Spectral gap of wires joined as a tetrahedron

The wires are AC, AD, BC, BD, CD of length 1; AB of length 4. The Hamiltonian is −d²/dx², with ψ continuous and outgoing slopes that add up to zero at each vertex, so λ₁ = 0. Bound the gap λ₂. Which wire's length matters most?

Bounds are rounded outwards (lower ones down, upper ones up). Percentages and ratios come from the printed bounds.

No single cut disconnects the graph, so rearrangement compares it with a ring of the same length 9: λ₂ ≥ 4π²/81 ≥ 0.487.

From above, take ψ linear on each wire, with A = 1, B = −1, C = 0, D = 0.

wire | ℓ | ∫ψ′² | ∫ψ | ∫ψ²
AB | 4 | 1 | 0 | 4/3
AC | 1 | 1 | 1/2 | 1/3
AD | 1 | 1 | 1/2 | 1/3
BC | 1 | 1 | −1/2 | 1/3
BD | 1 | 1 | −1/2 | 1/3
CD | 1 | 0 | 0 | 0
all | 9 | 5 | 0 | 8/3

Its mean is zero, so λ₂ ≤ 5/(8/3) = 15/8 ≤ 1.875.

On all such functions, ∫ψ′² − 1.8∫ψ² has the diagonal (−1.35, −1.35, 1.2, 1.2) and the off-diagonals −1.3 for ℓ = 1 and −1.45 for ℓ = 4. Of its pivots −1.35, 0.207, 2.41, 2.40, one is negative, so these functions' gap exceeds 1.8. The rest of a general ψ vanishes at the vertices, adds its energy without a cross term, and costs at least π²/16. By Cauchy–Schwarz, 1/λ₂ ≤ 1/1.8 + 16/π², so λ₂ ≥ 0.4594. Dividing the wires into equal elements, the same two arguments give:

length | nodes | lower | upper | width/upper | time
1 | 7 | 0.795 | 0.865 | 8.1% | 1 ms
1/2 | 16 | 0.805 | 0.823 | 2.2% | 1 ms
1/4 | 34 | 0.8082 | 0.8124 | 0.52% | 2 ms
1/8 | 70 | 0.8087 | 0.8099 | 0.15% | 3 ms

On a wire of length ℓ, a solution of energy k² is fixed by its end values, which allows an exact count. The number of levels below k² is Σ⌊kℓ/π⌋ plus the number of negative Gaussian pivots of the vertex matrix with diagonal Σ cot kℓ and off-diagonals −1/sin kℓ.

k | Σ⌊kℓ/π⌋ | pivots, A to D | count
0.89941 | 1 | 3.63, 2.21, 1.83, 0.00015 | 1
0.89942 | 1 | 3.63, 2.21, 1.83, −4.9×10⁻⁵ | 2

The count alone gives 0.808938 ≤ λ₂ ≤ 0.808957, and its lower bound is 1.7 times the first one.

Shortening a wire cannot lower λ₂. Here each in turn loses a length of 1/2.

wire | trial ψ at its vertices | new λ₂ ≥ | new λ₂ ≤ | change of midpoint
AB | 1, −1 | 0.98088 | 0.98089 | +21%
AC | 1, 0 | 0.85453 | 0.85454 | +5.6%
AD | 1, 0 | 0.85453 | 0.85454 | +5.6%
BC | −1, 0 | 0.85453 | 0.85454 | +5.6%
BD | −1, 0 | 0.85453 | 0.85454 | +5.6%
CD | 0, 0 | 0.85900 | 0.85901 | +6.2%

Among these, the largest rise is 21%, for AB.